Stability against breakup of charges (+2, +1, −1, −1) of masses (1, 1, 1, 1) in a plane

Four point charges move in a continuous plane, with H = Σ pᵢ²/2mᵢ + Σᵢ<ⱼ qᵢqⱼ/rᵢⱼ and ħ = 1. Particles 1 to 4 have charges +2, +1, −1, −1 and masses 1, 1, 1, 1. E is the bottom of the spectrum, at zero total momentum, with identical particles symmetric in space. Labels such as 13 name groups of particles. Is there a bound state, and by how much?

All bounds are rounded outwards (lower ones down, upper ones up), with T and the required −V rounded up. Percentages come from the printed numbers and, except the first trial function's, are rounded down.

By the HVZ theorem the continuum starts at the lowest breakup into two fragments. A trial energy proves binding only against lower bounds on those. A fragment with no attraction counts as 0, and a pair with attraction −g/r and ν = 1/mᵢ + 1/mⱼ has −2g²/ν. Triples are bounded below by a verified local energy (Barta) or by their pairs. Upper bounds come from Gaussians or from their own breakups. Rounded outwards:
13, 14: g = 2, ν = 2, energy −4
23, 24: g = 1, ν = 2, energy −1
123, 124: [−4.0066, −4.0000], not shown to be below its pair 13
134: [−6.0567, −6.0335], at least 50% below its pair 13
234: [−1.1297, −1.1215], at least 12% below its pair 23

The breakups, up to symmetry, are:
fragments | their charges | energy
134 + 2 | 0, +1 | [−6.0567, −6.0335]
13 + 24 | +1, 0 | −5
123 + 4 | +2, −1 | [−4.0066, −4.0000]
234 + 1 | −1, +2 | [−1.1297, −1.1215]
12 + 34 | +3, −2 | 0
The lowest is 134 + 2.

A first trial function is exp(−Σ aᵢⱼrᵢⱼ²), with a₁₃ = a₁₄ = 1.1, a₂₃ = a₂₄ = 0.0026 and the rest zero. Its kinetic energy is Σaν ≈ (2 × 1.1 × 2 + 2 × 0.0026 × 2) ≈ 4.41. Each ⟨1/r⟩ is √(2π/Ω), where Ω is the pair's resistance in a network of conductances aᵢⱼ: Ω₁₂ = 192.8, Ω₁₃ = Ω₁₄ = 0.9080, Ω₂₃ = Ω₂₄ = 192.8, Ω₃₄ = 1.814. The potential energy is 2 × 0.1805 − 4 × 2.631 − 2 × 0.1805 + 1.861 ≈ −8.66. The total, about −4.25, is 30% short of −6.0567.

Sums of such Gaussians, symmetrized and with every aᵢⱼ locally optimized as a random search adds terms, under a growing cap on their widths, give in ball arithmetic the upper bounds U. Margins are relative, and rounded down.
Gaussians | U | margin below −6.0567 | below −6.0335 (no proof) | seconds
1 | −4.98 | −17.8% | −17.5% | 0.05
3 | −5.90 | −2.59% | −2.22% | 0.2
8 | −6.01 | −0.772% | −0.390% | 0.6
20 | −6.0592 | 0.0412% | 0.425% | 1.2
60 | −6.0755 | 0.310% | 0.696% | 2.4
200 | −6.0771 | 0.336% | 0.722% | 9.4

U first passes −6.0567 with 20 Gaussians. The system is bound, by at least 0.0204. A separate splitting of H into triples gives E ≥ −6.502, so the binding energy is at most 0.469.

In the last trial state (⟨1/r⟩ is rounded so as to raise the energy, and ⟨r⟩ is uncertified):
pairs | qᵢqⱼ | ⟨1/r⟩ | ⟨r⟩ | ⟨r⟩ of the pair alone
12 | +2 | 0.64218 | 2.78 | –
13, 14 | −2 | 3.4288 | 0.616 | 0.500
23, 24 | −1 | 0.80545 | 2.72 | 1.00
34 | +1 | 1.8877 | 0.863 | –
Its potential energy is thus V ≤ −12.154, and its kinetic energy is found to be T ≤ 2.7681/m₁ + 0.13422/m₂ + 1.5875/m₃ + 1.5875/m₄. For other masses the same state, best dilated, gives E ≤ −V²/(4T). That proves binding if it's below each breakup whose fragments don't have opposite charges, since a 1/r tail binds any that do. For a fragment of three or more, lighter particles keep the lower bound, and ones f times as heavy at worst multiply it by f. For example:
change | T | E ≤ | those breakups ≥ | verdict
m₁ × 0.8 | 6.7694 | −5.455 | −6.057 (134 + 2) | undecided
m₁ × 1.25 | 5.5237 | −6.685 | −7.571 (134 + 2) | undecided
m₂ × 0.8 | 6.1109 | −6.043 | −6.057 (134 + 2) | undecided
m₂ × 1.25 | 6.0505 | −6.103 | −6.057 (134 + 2) | bound
m₃ × 0.8 | 6.4742 | −5.704 | −6.057 (134 + 2) | undecided
m₃ × 1.25 | 5.7599 | −6.411 | −7.571 (134 + 2) | undecided
m₃ and m₄ × 0.8 | 6.8711 | −5.374 | −6.057 (134 + 2) | undecided
m₃ and m₄ × 1.25 | 5.4424 | −6.785 | −7.571 (134 + 2) | undecided
At the original masses it's enough that −V ≥ 12.135 > √(4 × 6.0774 × 6.0567). The repulsions add up to at most 3.173 and can only raise thresholds, so they could all be 0.59% stronger.